Two proposed lower bounds for three attracting masses, 1, 1 and 9

In the 3D continuum (ħ = 1), three particles with masses 1, 1 and 9 have
H = p₁²/2 + p₂²/2 + p₃²/18 − 3/r₁₂ − 1/r₁₃ − 3/r₂₃.
E is the bottom of the spectrum at zero total momentum, with no exchange symmetry imposed.
Test these claims.
(a) With reduced masses 1/2, 0.9 and 0.9, no pair can lie below its own ground state, so E ≥ −9/4 − 0.45 − 4.05.
(b) The local energy of exp(−3r₁₂/2 − 0.9r₁₃ − 2.7r₂₃) is −27/4 − 1.35·cos θ₁ − 4.05·cos θ₂ − 0.27·cos θ₃, with θᵢ the angle at i. A triangle's cosines sum to at most 3/2, at 60°, so E ≥ −27/4 − (1.35 + 4.05 + 0.27)/2.

Final and intermediate bounds are rounded outwards (lower ones down, upper ones up) unless marked otherwise, with their coefficients rounded in the safe direction. The gap comes from the printed bounds.

1. A trial state. Any state's mean energy bounds E from above. Put r₁₂ = x + y, r₁₃ = x + z, r₂₃ = y + z, with volume r₁₂r₁₃r₂₃ dx dy dz. For the weight exp(−αx − βy − γz), let Π = αβγ. In units of 1/Π³, the overlap (the integral of 1) is 2(α + β + γ)(αβ + αγ + βγ) − 4Π, and the integral of 1/r₁₂ is 2α²β² + (α + β + γ)Π. By parts, ψ = e^(−F) has ⟨p²⟩ = ⟨∇²F⟩/2. Take ψ = exp(−r₁₂ − 3r₁₃/2 − 5r₂₃/2).
ψ² has (α, β, γ) = (5, 7, 8), Π = 280 and overlap 2·20·131 − 4·280 = 4120. 1/r₁₂ gives 2·35² + 5600 = 8050, 1/r₁₃ gives 2·40² + 5600 = 8800 and 1/r₂₃ gives 2·56² + 5600 = 11872.
Then p₁² gives 8050 + (3/2)·8800 = 21250, p₂² gives 8050 + (5/2)·11872 = 37730 and p₃² gives (3/2)·8800 + (5/2)·11872 = 42880. The kinetic energy is (1/2)·21250 + (1/2)·37730 + (1/18)·42880 = 286850/9 and the net attraction is 3·8050 + 8800 + 3·11872 = 68566.
Multiplying the exponents by λ gives ⟨H⟩ ≤ 7.736λ² − 16.64λ. At λ ≈ 1.075, E ≤ −16.64²/(4·7.736) ≤ −8.94.

2. A bound that holds. Each of these momenta is conjugate to its pair's separation, and is squared using p₁ + p₂ + p₃ = 0:
k₁₂ = 2p₁/3 − p₂/3, k₁₂² = 2p₁²/3 + p₂²/3 − 2p₃²/9
k₁₃ = 0.8p₁ − p₃/5, k₁₃² = 0.8p₁² − 0.16p₂² + p₃²/5
k₂₃ = 2p₂/3 − p₃/3, k₂₃² = −2p₁²/9 + 2p₂²/3 + p₃²/3
The kinetic energy is at least 0.653k₁₂² + 0.212k₁₃² + 0.474k₂₃², term by term:
p₁²: (2/3)·0.653 + 0.8·0.212 − (2/9)·0.474 ≤ 1/2
p₂²: (1/3)·0.653 − 0.16·0.212 + (2/3)·0.474 ≤ 1/2
p₃²: −(2/9)·0.653 + 0.2·0.212 + (1/3)·0.474 ≤ 1/18
As ak² − g/r ≥ −g²/(4a), E ≥ −(9/0.653 + 1/0.212 + 9/0.474)/4 ≥ −9.38.

3. The claims.
(a) comes to −6.75, and is false: the trial state lies at least 2.19 below it. At zero total momentum the pairs' kinetic energies add up to the total only with the weights (mᵢ + mⱼ)/11, which are 2/11, 10/11 and 10/11.
(b) comes to −9.58 (rounded up). That's true, as E ≥ −9.38, but the argument fails. With unequal weights the equilateral triangle isn't the worst: the cosine terms reach 4.05 + 1.35 − 0.27 = 5.13, not 2.835.

Result: −9.38 ≤ E ≤ −8.94. The gap is 4.9% of the trial state's total binding, 8.94.